Free energy of the three-state Potts ferromagnet on a two-dimensional net with coordination 2, 3 and 4

The infinite net has sites A, B, C and D in each cell (x,y). The bonds are A–B, A–D, A–D(0,−1), B–C, C–D, C–D(−1,0) and their translates, where a bare letter means cell 0. Each site has one of the colours a, b, c, and δᵢⱼ is 1 for equal colours and 0 otherwise. The Boltzmann weight has a factor 2^δᵢⱼ for each bond. Z sums these weights on a box of N sites with free boundaries. Bound p = lim (ln Z)/N, which is −βf per site.

Bounds are rounded outwards (lower ones down, upper ones up). Gaps and percentages come from the printed numbers.

The best product state found is uniform. By Gibbs–Bogoliubov, p is at least any state's entropy plus its mean log weight, here ln 3 + (1/2) ln 2, so p ≥ 1.4451.

Order the sites by y, then x, then letter, and write the weight as a product of one factor W per site, which depends on that site and on a few earlier ones, its shield. Summing over the last site turns its W into a number R(shield), and so on backwards, so each site multiplies Z by between min R and max R. Moving a positive factor from some sites in one W to their translates in another leaves p unchanged, and can make R more even. Each site is numbered 0, and its shield 1, 2, … is the first k of its list, but always includes those before the semicolon, with which it interacts.
A: D(0,−1); D(−1,0), D(1,−1), D(2,−1), D(3,−1), D(−2,0), D(4,−1)
B: A; D(−1,0), D(1,−1), D(2,−1), D(3,−1), D(−2,0), D(4,−1)
C: B, D(−1,0); A, D(1,−1), D(2,−1), D(3,−1), D(−2,0)
D: C, A; D(1,−1), D(−1,0), D(2,−1), D(3,−1), D(−2,0)
Shield states are listed up to permuting the colours.

With nothing moved, only the sites that interact with site 0 matter.
A: W = 2^δ₀₁, and R = 2 + 2 = 4 always.
B: W = 2^δ₀₁, and R = 2 + 2 = 4 always.
C: W = 2^(δ₀₁ + δ₀₂), so R(aa) = 4 + 2 = 6, R(ab) = 2×2 + 1 = 5.
D: W = 2^(δ₀₁ + δ₀₂), so R(aa) = 4 + 2 = 6, R(ab) = 2×2 + 1 = 5.
Hence 4 × 4 × 5 × 5 ≤ e^(4p) ≤ 4 × 4 × 6 × 6, and 1.497 ≤ p ≤ 1.590.

At k = 2, move factors from 1,2 of B to 0,2 of A and 1,2 of C to 0,2 of B.
A: W = 2^δ₀₁ · (19/18)^δ₀₂, so R(aa) = 19/9 + 2 = 37/9, R(ab) = 2 + 19/18 + 1 = 73/18.
B: W = 2^δ₀₁ · (18/19)^δ₁₂ · (6/5)^δ₀₂, so R(aa) = 216/95 + 2×18/19 = 396/95, R(ab) = 2 + 6/5 + 1 = 21/5.
C: W = 2^(δ₀₁ + δ₀₂) · (5/6)^δ₁₂, and R = 10/3 + 2×5/6 = 5 always.
D: W = 2^(δ₀₁ + δ₀₂), so R(aa) = 4 + 2 = 6, R(ab) = 2×2 + 1 = 5.
Hence 73/18 × 396/95 × 5 × 5 ≤ e^(4p) ≤ 37/9 × 21/5 × 5 × 6, and 1.511 ≤ p ≤ 1.563.

At k = 3, move factors from 1,2 of A to 3,0 of D; 1,2 of B to 0,2 of A; 2,3 of C to 2,0 of A; 1,2 of C to 0,2 of B; 1,3 of C to 0,1 of B and 1,2 of D to 0,3 of C.
A: W = 2^δ₀₁ · (42/43)^δ₁₂ · (21/20)^δ₀₂ · (47/45)^δ₀₂, so R(aaa) = R(aab) = 2.14233 + 2×0.97674 ≈ 4.0958, R(aba) = R(abb) = R(abc) = 2.0000 + 1.0967 + 1 = 4.0967.
B: W = 2^δ₀₁ · (20/21)^δ₁₂ · (6/5)^δ₀₂ · (47/45)^δ₀₁, so R(aaa) = R(aab) = 752/315 + 2×20/21 = 1352/315, R(aba) = R(abb) = R(abc) = 94/45 + 6/5 + 1 = 193/45.
C: W = 2^(δ₀₁ + δ₀₂) · (45/47)^(δ₁₃ + δ₂₃) · (5/6)^(−δ₀₃ + δ₁₂), so R(aaa) = 3.66682 + 2×0.76392 ≈ 5.1947, R(aab) = 3.33333 + 1 + 0.83333 ≈ 5.1667, R(aba) = R(abb) = 2.2979 + 1.9149 + 0.9574 = 5.1702, R(abc) = 2×2.0000 + 1.2000 = 5.2000.
D: W = 2^(δ₀₁ + δ₀₂) · (43/42)^δ₀₃ · (5/6)^δ₁₂, so R(aaa) = 215/63 + 2×5/6 = 320/63, R(aab) = 10/3 + 215/252 + 5/6 = 1265/252, R(aba) = R(abb) = 43/21 + 2 + 1 = 106/21, R(abc) = 2×2 + 43/42 = 211/42.
Hence, rounding outwards, 4.0958 × 193/45 × 5.1666 × 1265/252 ≤ e^(4p) ≤ 4.0967 × 1352/315 × 5.2000 × 320/63, and 1.5304 ≤ p ≤ 1.5352.

Next, arbitrary moved factors are optimized for each side separately, the lower one by a local search. The upper bound is then the Markov entropy decomposition, which replaces the entropy per site by that of a site given its shield. Gaps are relative to Δ = p − 1.4452, the gain over uniformly random states, which is 0.0869 at the midpoint of the best bounds.
k | shield states | p ≥ | p ≤ | gap/Δ | time
1 | 6 | 1.497 | 1.590 | 107% | 0.07 s
2 | 8 | 1.513 | 1.562 | 56% | 0.08 s
3 | 20 | 1.5314 | 1.5332 | 2.1% | 0.09 s
4 | 56 | 1.53196 | 1.53237 | 0.47% | 0.1 s
5 | 164 | 1.532081 | 1.532118 | 0.043% | 0.1 s
6 | 488 | 1.532088 | 1.532118 | 0.035% | 0.3 s
7 | 1,460 | 1.5320977 | 1.5321003 | 0.0030% | 2 s

The Bethe approximation, 1.5301, lies 2.3% of Δ below the best lower bound. At k = 6, the upper bound is 1.590 with nothing moved, no better with one-site factors, 1.532937 with pairs, 1.532121 with triples and 1.532118 with four-site factors, as with all factors.

The local distribution that attains the k = 7 upper bound has, uncertified, ⟨δᵢⱼ⟩ = 0.508, against 0.333 in the product state. With the weight 2^(δᵢⱼ) changed to w^(δᵢⱼ), w = 400/201 gives p ≤ 1.5283057 and w = 201/100 gives p ≤ 1.5359055. As p is convex in ln w, with slope (3/2)⟨δᵢⱼ⟩, chords to p ≥ 1.5320977 prove 0.5068 ≤ ⟨δᵢⱼ⟩ ≤ 0.5090, averaged over bonds. For the entropy s = p − (3/2)⟨δᵢⱼ⟩ ln(2) that means 1.0028 ≤ s ≤ 1.0052, out of ln 3 = 1.099.